Proving Temple's hypothesis for ¹Σ⁺, ³Σ⁺ and ³Π in two electrons on charges 3/2, 1/2 and 1/2 (line, R = 1.5 bohr)

Two electrons move in the continuum around fixed point charges: X(1), X(2) and X(3) lie on a line in that order, with spacing R, where R = 1.5. In atomic units Ĥ = h₁ + h₂ + 1/r₁₂, with h = −∇²/2 − (3/2)/r_X(1) − (1/2)/r_X(2) − (1/2)/r_X(3). Energies omit the Coulomb energy among the centres, (1/4)/1.5 + (3/4)/1.5 + (3/4)/3 ≈ 0.917. The point group is C∞v, of whose rotations about the z axis only multiples of 45° are used to sort the states. In each of the sectors ¹Σ⁺ (totally symmetric), ³Σ⁺ and ³Π (transforming like x), the levels are E₀ ≤ E₁ ≤ …, with each multiplet counted once. How much repulsion must a bound on E₁ keep for Temple's inequality to bound E₀?

Bounds are rounded outwards (lower ones and ρ down, upper ones up). Gaps and widths come from the printed numbers, and the gaps are rounded up.

For a normalized ψ of K symmetrized correlated Gaussians, λ = ⟨Ĥ⟩ is an upper bound and r = (Ĥ − λ)ψ is the residual. If λ < ρ ≤ E₁, then (Ĥ − E₀)(Ĥ − ρ) ≥ 0, which gives Temple's E₀ ≥ λ − ‖r‖²/(ρ − λ). Even with half its kinetic energy, h is certified to stay above −2.9. So with T the electrons' kinetic energy and any s > 0, Ĥ + c ≥ (T + s)/2 for c = 5.8 + s/2. Dividing the product by Ĥ + c discounts the residual's short wavelengths, and gives the weighted bound E₀ ≥ λ − μ(ρ + c)/(ρ − λ) for a certified μ ≥ 2⟨r|(T + s)⁻¹|r⟩. Both norms are rounded up far enough to cover the rounding of λ.

The states of h below −0.152 are counted by the eigenvalues above 1 of its Birman–Schwinger kernel. Expanding that in 1518 Sturmians, with a bound on the rest, shows that eigenvalue number 31 is at most 0.957, so there are only 30: 10×σ + 6×π + 3×δ + φ. Gaussian orbitals |i⟩ approximate those, and 5×σ + 3×π + δ more, marked °, allow for correlation. Bounds on their residuals prove h ≥ Σ eᵢ|i⟩⟨i| − 0.152(1 − P), where P projects on all 43. These are the main ones used below, with their radius about the centre of charge, their mean inverse distance from each kind of centre (which shows where they sit) and their e:

orbital | √⟨r²⟩ | ⟨1/r_X(1)⟩ | ⟨1/r_X(2)⟩ | ⟨1/r_X(3)⟩ | e
1σ | 1.33 | 1.48 | 0.74 | 0.37 | −1.6424
2σ | 2.17 | 0.56 | 0.76 | 0.72 | −0.8806
1π | 2.78 | 0.46 | 0.44 | 0.33 | −0.6195
3σ | 3.71 | 0.43 | 0.35 | 0.25 | −0.5381
4σ | 4.0 | 0.36 | 0.37 | 0.44 | −0.4111
5σ | 5.1 | 0.26 | 0.29 | 0.28 | −0.3598
2π | 4.5 | 0.28 | 0.28 | 0.29 | −0.3532
3π | 6.2 | 0.23 | 0.22 | 0.19 | −0.2981
6σ | 7.4 | 0.21 | 0.19 | 0.15 | −0.2678
4π | 7.5 | 0.16 | 0.16 | 0.17 | −0.1999
5π | 8.9 | 0.15 | 0.16 | 0.16 | −0.1970
6π | 11 | 0.13 | 0.13 | 0.12 | −0.1745
11σ° | 6.4 | 0.30 | 0.33 | 0.34 | −0.1167
13σ° | 4.7 | 0.86 | 0.62 | 0.33 | 0.0488
15σ° | 2.1 | 1.64 | 0.80 | 0.72 | 0.6878

Without repulsion a configuration has its bare energy, the sum of its e. A state with an electron outside P is only known to lie above −1.6424 − 0.152 = −1.7944, a ceiling on every bound from these orbitals. Bazley's projection restores part of the repulsion: by Cauchy–Schwarz, 1/r₁₂ is at least the operator that is (Q r₁₂ Q)⁻¹ on a set Q of configurations and 0 elsewhere, so that replacement lowers every level. A bound is set either by an eigenvalue of the matrix inside Q or by something left outside. Q starts from the lowest two configurations. Each later step adds the lowest one outside if that holds the bound down, and otherwise the one that gains most at that step. The first few give a certificate: with their bare energies D on a diagonal and a rounded matrix M ≥ Q r₁₂ Q, completing squares in D + M⁻¹ − x leaves as many negative ones as there are eigenvalues below x. That is done with the exact M⁻¹ and shown rounded, without terms under 0.0005, and rounding M and x can leave it a little below the table's row for the same configurations. The conclusions use each table's last row, and not these short certificates. Each table also shows how far below λ the two bounds on E₀ fall with that ρ, rounded up.

¹Σ⁺ has 15·16/2 (σ⊗σ) + 9·10/2 (π⊗π) + 4·5/2 (δ⊗δ) + 1·2/2 (φ⊗φ) = 176 configurations. With K = 256 (28 s), λ = −2.49036491, ‖r‖² = 0.0203, s = 2, c = 6.8 and μ = 6.79×10⁻⁷.

added to Q | its bare energy | ρ set by | ρ | ρ − λ | Temple gap | weighted gap
nothing |  | 1σ 2σ | −2.523 | −0.03263509 | no bound | no bound
(1σ)² | −1.6424 − 1.6424 = −3.2848 | 1σ 2σ | −2.523 | −0.03263509 | no bound | no bound
1σ 2σ | −1.6424 − 0.8806 = −2.5230 | 1σ 3σ | −2.181 | 0.30936491 | 0.0657 | 0.00001014
1σ 3σ | −1.6424 − 0.5381 = −2.1805 | Q's matrix | −2.081 | 0.40936491 | 0.0496 | 0.00000783
1σ 15σ° | −1.6424 + 0.6878 = −0.9546 | Q's matrix | −2.077 | 0.41336491 | 0.0492 | 0.00000776
1σ 11σ° | −1.6424 − 0.1167 = −1.7591 | Q's matrix | −2.074 | 0.41636491 | 0.0488 | 0.00000771
1σ 5σ | −1.6424 − 0.3598 = −2.0022 | Q's matrix | −2.072 | 0.41836491 | 0.0486 | 0.00000768
all 176 |  | Q's matrix | −2.049 | 0.44136491 | 0.0460 | 0.00000731

In this order it takes two configurations to lift ρ above λ. For the first three, with x = −2.082:

rows of M | rows of M⁻¹, to four decimals | diagonal of D + M⁻¹ − x
1.452  −0.294  −0.355 | 0.7215  0.0792  0.0687 | −0.4813
−0.294  2.399  0.322 | 0.0792  0.4310  −0.0329 | −0.0100
−0.355  0.322  3.359 | 0.0687  −0.0329  0.3081 | 0.2096

The quadratic form is about −0.481(v₁ − 0.165v₂ − 0.143v₃)² + 0.219(v₃ − 0.099v₂)² + 0.0009v₂². Outside Q nothing is below 1σ 4σ at −2.0535, so E₁ ≥ −2.082, against the table's −2.081.

³Σ⁺ has 15·14/2 (σ⊗σ) + 9·8/2 (π⊗π) + 4·3/2 (δ⊗δ) = 147 configurations. With K = 256 (28 s), λ = −2.1320782, ‖r‖² = 0.0213, s = 2, c = 6.8 and μ = 1.94×10⁻⁶.

added to Q | its bare energy | ρ set by | ρ | ρ − λ | Temple gap | weighted gap
nothing |  | 1σ 3σ | −2.181 | −0.0489218 | no bound | no bound
1σ 2σ | −1.6424 − 0.8806 = −2.5230 | Q's matrix | −2.160 | −0.0279218 | no bound | no bound
1σ 3σ | −1.6424 − 0.5381 = −2.1805 | 1σ 4σ | −2.054 | 0.0780782 | 0.273 | 0.0001180
1σ 4σ | −1.6424 − 0.4111 = −2.0535 | 1σ 5σ | −2.003 | 0.1290782 | 0.166 | 0.0000721
1σ 5σ | −1.6424 − 0.3598 = −2.0022 | 1σ 6σ | −1.911 | 0.2210782 | 0.0964 | 0.0000430
1σ 6σ | −1.6424 − 0.2678 = −1.9102 | Q's matrix | −1.891 | 0.2410782 | 0.0884 | 0.0000396
1σ 13σ° | −1.6424 + 0.0488 = −1.5936 | Q's matrix | −1.889 | 0.2430782 | 0.0877 | 0.0000392
all 147 |  | Q's matrix | −1.881 | 0.2510782 | 0.0849 | 0.0000381

In this order it takes two configurations to lift ρ above λ. For the first three, with x = −1.889:

rows of M | rows of M⁻¹, to four decimals | diagonal of D + M⁻¹ − x
2.76  −0.24  −0.50 | 0.3727  0.0255  0.0452 | −0.2613
−0.24  3.47  0.02 | 0.0255  0.2899  0.0017 | −0.0016
−0.50  0.02  4.11 | 0.0452  0.0017  0.2488 | 0.0843

The quadratic form is about −0.261(v₁ − 0.098v₂ − 0.173v₃)² + 0.0921(v₃ + 0.066v₂)² + 0.0005v₂². Outside Q nothing is below 1σ 5σ at −2.0022, so E₁ ≥ −2.0022.

³Π has 15·9 (σ⊗π) + 9·4 (π⊗δ) + 4·1 (δ⊗φ) = 175 configurations. With K = 256 (43 s), λ = −1.904074, ‖r‖² = 0.0310, s = 2, c = 6.8 and μ = 4.18×10⁻⁶. This ψ also reaches ³Φ, which Bazley's bound puts above −1.7944.

added to Q | its bare energy | ρ set by | ρ | ρ − λ | Temple gap | weighted gap
nothing |  | 1σ 2π | −1.996 | −0.091926 | no bound | no bound
1σ 1π | −1.6424 − 0.6195 = −2.2619 | 1σ 3π | −1.941 | −0.036926 | no bound | no bound
1σ 2π | −1.6424 − 0.3532 = −1.9956 | Q's matrix | −1.920 | −0.015926 | no bound | no bound
1σ 3π | −1.6424 − 0.2981 = −1.9405 | 1σ 4π | −1.843 | 0.061074 | 0.508 | 0.000340
1σ 4π | −1.6424 − 0.1999 = −1.8423 | 1σ 5π | −1.840 | 0.064074 | 0.484 | 0.000324
1σ 5π | −1.6424 − 0.1970 = −1.8394 | 1σ 6π | −1.817 | 0.087074 | 0.357 | 0.000240
1σ 6π | −1.6424 − 0.1745 = −1.8169 | ceiling | −1.795 | 0.109074 | 0.285 | 0.000192

In this order it takes three configurations to lift ρ above λ. For the first three, with x = −1.766:

rows of M | rows of M⁻¹, to four decimals | diagonal of D + M⁻¹ − x
2.92  −0.33  −0.73 | 0.3559  0.0237  0.0429 | −0.1400
−0.33  4.46  0.27 | 0.0237  0.2264  −0.0074 | −0.0032
−0.73  0.27  5.90 | 0.0429  −0.0074  0.1751 | 0.0006

The quadratic form is about −0.140(v₁ − 0.169v₂ − 0.307v₃)² + 0.0138(v₃ − 0.011v₂)² + 0.0008v₂². Outside Q nothing is below 1σ 4π at −1.8423, so E₁ ≥ −1.8423.

Below, E₀ is enclosed by λ and the smallest gap. Separate Ritz calculations bound E₁ from above. The width of E₀'s enclosure is given relative to the ionization energy (the ion's ground energy, from a separate trial function, less this level's upper bound: −1.642 + 2.490 = 0.848 for ¹Σ⁺, −1.642 + 2.132 = 0.490 for ³Σ⁺, −1.642 + 1.904 = 0.262 for ³Π).

sector | leading configurations of E₀ → E₁ (uncertified) | E₀ | width | E₁ | E₁ − E₀
¹Σ⁺ | (1σ)² (87%) → 1σ 2σ (74%) | [−2.49037222, −2.49036491] | 0.00086% | [−2.049, −2.034] | [0.441, 0.457]
³Σ⁺ | 1σ 2σ (94%) → 1σ 3σ (80%) | [−2.1321163, −2.1320782] | 0.0078% | [−1.881, −1.877] | [0.251, 0.256]
³Π | 1σ 1π (83%) → not identified | [−1.904266, −1.904074] | 0.073% | [−1.795, −1.771] | [0.109, 0.134]

The second Ritz value of ψ's Gaussians, −1.763 in ³Π, is above E₁ and would be a false ρ. The lowest triplet is ³Σ⁺, as the same methods give ³Π ≥ −1.904266 and at least −1.7944 in every other sector.